Local energies of the spin-½ XY J₁–J₂ chain

Each site n ∈ ℤ has a spin Sₙ of length ½ (ħ = 1), and

H = Σₙ [−SˣₙSˣₙ₊₁ − 0.5 (SʸₙSʸₙ₊₁ + SʸₙSʸₙ₊₂) − SˣₙSˣₙ₊₂].

Bound the ground-state energy per site, e, by Barta's inequality with Jastrow functions.

Bounds are rounded outwards (lower ones down, upper ones and ⟨H⟩ up). Gaps come from the printed bounds.

No off-diagonal element in the z basis is positive. The ground state is then nonnegative, so for any ψ > 0, e is an average of the local energy Hψ/ψ per site over configurations, and at least its minimum.

For ψ = 1 the local energy is −0.25 on the repeated pattern ↑, −0.5 on ↑↓, −7/12 on ↑↑↓ and −0.625 on ↑↑↓↓, and a search of all patterns finds nothing lower than −0.625.

For ψ = Πₙ u^(2 (SᶻₙSᶻₙ₊₁ + SᶻₙSᶻₙ₊₂)), lowering Sᶻₙ and lowering Sᶻₙ₊₁ multiplies ψ by u^(−2Sᶻₙ₋₂ − 4Sᶻₙ₋₁ − 4Sᶻₙ₊₂ − 2Sᶻₙ₊₃); lowering Sᶻₙ and raising Sᶻₙ₊₁, by u^(−2Sᶻₙ₋₂ + 2Sᶻₙ₊₃); lowering Sᶻₙ and lowering Sᶻₙ₊₂, by u^(−2Sᶻₙ₋₂ − 2Sᶻₙ₋₁ − 4Sᶻₙ₊₁ − 2Sᶻₙ₊₃ − 2Sᶻₙ₊₄); lowering Sᶻₙ and raising Sᶻₙ₊₂, by u^(−2Sᶻₙ₋₂ − 2Sᶻₙ₋₁ + 2Sᶻₙ₊₃ + 2Sᶻₙ₊₄) (with the values before the move).

pattern | local energy | at u = 15/16
↑ | −0.25u⁻⁶ | −0.3682
↑↓ | −0.375u⁻² − 0.125u² | −0.5365
↑↑↓ | −(7/12)u² | −0.5127
↑↑↑↓ | −0.25 − 0.0625u⁻² − 0.1875u² | −0.4859
↑↑↓↓ | −0.5625u² − 0.0625u⁶ | −0.53682

Each piece of the local energy depends on at most seven consecutive spins, so a configuration is a path through overlapping words, and the lowest is a cycle. The table shows a few, including the lowest from a search of them all, the pattern ↑↑↓↓, so e ≥ −0.5369.

A matrix-product state of bond dimension 16 gives e ≤ −0.51218. Each row below optimizes one factor for every product of z components of its type and of even degree. The factors printed above were simplified, so a row of the same type can do better. A gap is the distance to −0.51218 as a fraction of |e| ≈ 0.51218.

products | factors | e ≥ | gap | some lowest patterns | ⟨H⟩ in ψ | time
pairs, distance ≤ 1 | 1 | −0.614 | 20% | ↑↑↓, ↑↑↓↓ | −0.491 | 0.01 s
pairs, distance ≤ 2 | 2 | −0.5367 | 4.8% | ↑↓, ↑↑↓↓, ↑↑↑↓↓↓ | −0.5102 | 0.01 s
pairs, distance ≤ 3 | 3 | −0.532 | 3.9% | ↑↑↑↓↓↓, ↑↑↓↓↑↓, ↑↑↑↑↓↓↓↓ | −0.51158 | 0.02 s
pairs, distance ≤ 4 | 4 | −0.5220 | 1.9% | ↑↓, ↑↑↓↓, ↑↑↓↓↑↓ | −0.51197 | 0.03 s
pairs, distance ≤ 5 | 5 | −0.5202 | 1.6% | ↑, ↑↓, ↑↑↓↓ | −0.51205 | 0.1 s
pairs, distance ≤ 6 | 6 | −0.5199 | 1.5% | ↑, ↑↓, ↑↑↓↓ | not computed | 0.4 s
degree ≤ 4, distance ≤ 5 | 15 | −0.5168 | 0.90% | ↑, ↑↑↓↓, ↑↑↑↑↓↓↓↓ | −0.51216 | 0.4 s
degree ≤ 4, distance ≤ 6 | 26 | −0.5143 | 0.41% | ↑, ↑↓, ↑↑↓↓ | not computed | 2 s

So local energies and that state give −0.5143 ≤ e ≤ −0.51218. The lower bound comes from the optimized factors of the row “degree ≤ 4, distance ≤ 6”, by a separate certificate that is not printed. For comparison, locally translation-invariant density matrices on seven spins give e ≥ −0.51290 (0.7 s), a gap of 0.00072, which is 2.9 times narrower than the 0.00212 of local energies. Altogether, with those density matrices, −0.51290 ≤ e ≤ −0.51218.